A ground-state bootstrap for a spin-½ chain with XXZ and XZ terms

Each site n ∈ ℤ has a spin ½, with Pauli matrices Xₙ, Yₙ, Zₙ, and

H = Σₙ [XₙXₙ₊₁Zₙ₊₂ − 2 XₙZₙ₊₁].

Without a trial state, bound ⟨ZₙZₙ₊₂⟩ and the energy per site, e, in every translation-invariant ground state.

Bounds are rounded outwards (lower ones down, upper ones up). Widths and percentages come from the printed bounds.

A ground state is stationary and no local operator A can lower its energy, so ⟨[H, A]⟩ = 0 and ⟨A†[H, A]⟩ ≥ 0. Here

[H, Xₙ] = 2i(−2Xₙ₋₁Yₙ + Xₙ₋₂Xₙ₋₁Yₙ),
[H, Yₙ] = 2i(2Xₙ₋₁Xₙ − 2ZₙZₙ₊₁ − Xₙ₋₂Xₙ₋₁Xₙ + Xₙ₋₁ZₙZₙ₊₁ + ZₙXₙ₊₁Zₙ₊₂),
[H, Zₙ] = 2i(2YₙZₙ₊₁ − Xₙ₋₁YₙZₙ₊₁ − YₙXₙ₊₁Zₙ₊₂).

A semidefinite program over locally translation-invariant density matrices on four spins gives only ⟨ZₙZₙ₊₂⟩ ≥ −1. Each line adds one equation, or the real part of one inequality, rescaled and with its strings translated to the origin. It was picked for its gain and brevity, from up to 12 violated ones tried at that step. Its value at the previous optimum and the program's new bound follow.
- A = 2Z₂ − Y₁Y₂ + 2iZ₁Y₂: ⟨10X₁Z₂ + 9Z₁Z₃ − 2X₁X₂X₃ − 3X₁X₂Z₃ − 4Z₁X₃Z₄ + X₁X₂X₃X₄ − 2X₁X₂X₃Z₄⟩ ≥ 0 (was −9.00), and now ⟨ZₙZₙ₊₂⟩ ≥ −0.772.
- A = Y₁X₂: ⟨Z₁Z₃ + 2X₁X₂X₃ − X₁X₂X₃X₄⟩ = 0 (was −1.36), and now ⟨ZₙZₙ₊₂⟩ ≥ −0.652.
- A = X₁ + 2Z₁X₂: ⟨2X₁Z₂ + 2Z₁Z₃ − 4X₁X₂X₃ − 5X₁X₂Z₃ + 2X₁X₂X₃X₄⟩ ≥ 0 (was −1.31), and now ⟨ZₙZₙ₊₂⟩ ≥ −0.607.
- A = X₁Y₂: ⟨2X₁ + Z₁Z₂ − X₁X₃ − 2X₁Y₂Y₃ − 2X₁Z₂Z₃ + X₁X₂Y₃Y₄ + X₁Z₂X₃Z₄⟩ = 0 (was 0.43), and now ⟨ZₙZₙ₊₂⟩ ≥ −0.602.

Starting afresh from ⟨ZₙZₙ₊₂⟩ ≤ 1:
- A = 2X₂ + iX₁Y₂: ⟨2X₁ + 7X₁Z₂ − 4X₁X₂Z₃⟩ ≥ 4 (was 0.00), and now ⟨ZₙZₙ₊₂⟩ ≤ 0.831.
- A = 2Z₂ + Z₁X₂ − 2iZ₁Y₂: ⟨16X₁Z₂ − 16Z₁Z₃ − 13X₁X₂Z₃ − 4Z₁Z₂Z₃ + 8Z₁X₃Z₄ + 2Z₁Z₂X₃Z₄⟩ ≥ 0 (was −6.03), and now ⟨ZₙZₙ₊₂⟩ ≤ 0.705.
- A = 2Z₂ + Y₁Y₂ − 2iZ₁Y₂: ⟨10X₁Z₂ − 9Z₁Z₃ + 2X₁X₂X₃ − 3X₁X₂Z₃ + 4Z₁X₃Z₄ − X₁X₂X₃X₄ − 2X₁X₂X₃Z₄⟩ ≥ 0 (was −1.18), and now ⟨ZₙZₙ₊₂⟩ ≤ 0.684.
- A = Y₁X₂ − 3iZ₁X₂: ⟨4X₁Z₂ + 11X₁X₂Z₃⟩ ≤ 0 (was 1.65), and now ⟨ZₙZₙ₊₂⟩ ≤ 0.677.

Starting afresh from e ≤ 1.630:
- A = 2Y₁ − iX₁X₂ + 2iZ₁Z₂: ⟨4X₁ + 18X₁Z₂ − 4Y₁Y₂ + 4Z₁X₂ − 4X₁X₃ − 11X₁X₂Z₃ + 2X₁Y₂Y₃ − 2X₁Z₂X₃ + 2X₁X₂X₄⟩ ≥ 8 (was −25.75), and now e ≤ −0.271.
- A = 2Y₁ + iX₁X₂ + 2iZ₁Z₂: ⟨4X₁ + 18X₁Z₂ + 4Y₁Y₂ − 4Z₁X₂ + 4X₁X₃ − 11X₁X₂Z₃ − 2X₁Y₂Y₃ + 2X₁Z₂X₃ − 2X₁X₂X₄⟩ ≥ 8 (was −1.19), and now e ≤ −0.594.
- A = 2X₂ + iY₂ + iX₁Y₂: ⟨4X₁ − 4Z₁ − 4X₁X₂ − 16X₁Z₂ + 2X₁Z₃ + 7X₁X₂Z₃ + 2X₁X₂X₃Z₄⟩ ≤ −8 (was −4.43), and now e ≤ −0.760.

The state may be averaged over complex conjugation and over the Pauli strings that commute with H, which settles many equations. With the remaining ones that fit the window (for single strings A within it), and the inequalities of all A on k adjacent spins, the bounds are as follows. Widths are those of e, relative to the estimate |e| ≈ 1.60407 from the trial state below.

spins | k | equations | ⟨ZₙZₙ₊₂⟩ | e | width / |e| | time
3 | 1 | 1 | −1 to 1 | −1.869 to 0.001 | 117% | 0.07 s
4 | 2 | 8 | −0.533 to 0.558 | −1.625 to −1.060 | 35% | 0.1 s
5 | 3 | 36 | 0.150 to 0.344 | −1.625 to −1.548 | 4.8% | 1 s
6 | 3 | 153 | 0.234 to 0.333 | −1.606 to −1.566 | 2.5% | 30 s

A matrix-product state of bond dimension 32 has ⟨ZₙZₙ₊₂⟩ = 0.3232 and proves e ≤ −1.60407. On five spins:

conditions | ⟨ZₙZₙ₊₂⟩
equations only | −0.568 to 0.666
equations, k = 1 | −0.567 to 0.665
equations, k = 2 | −0.420 to 0.442
equations, k = 3 | 0.150 to 0.344
e ≤ −1.60407 only | 0.184 to 0.389
equations, k = 3, e ≤ −1.60407 | 0.233 to 0.336

On five spins positivity alone gives e ≥ −1.625, and commutators add nothing to these digits. Without a trial state, the best bounds are 0.234 ≤ ⟨ZₙZₙ₊₂⟩ ≤ 0.333 and −1.606 ≤ e ≤ −1.566. They come from the first table's row for six spins. The programs' certificates are not printed.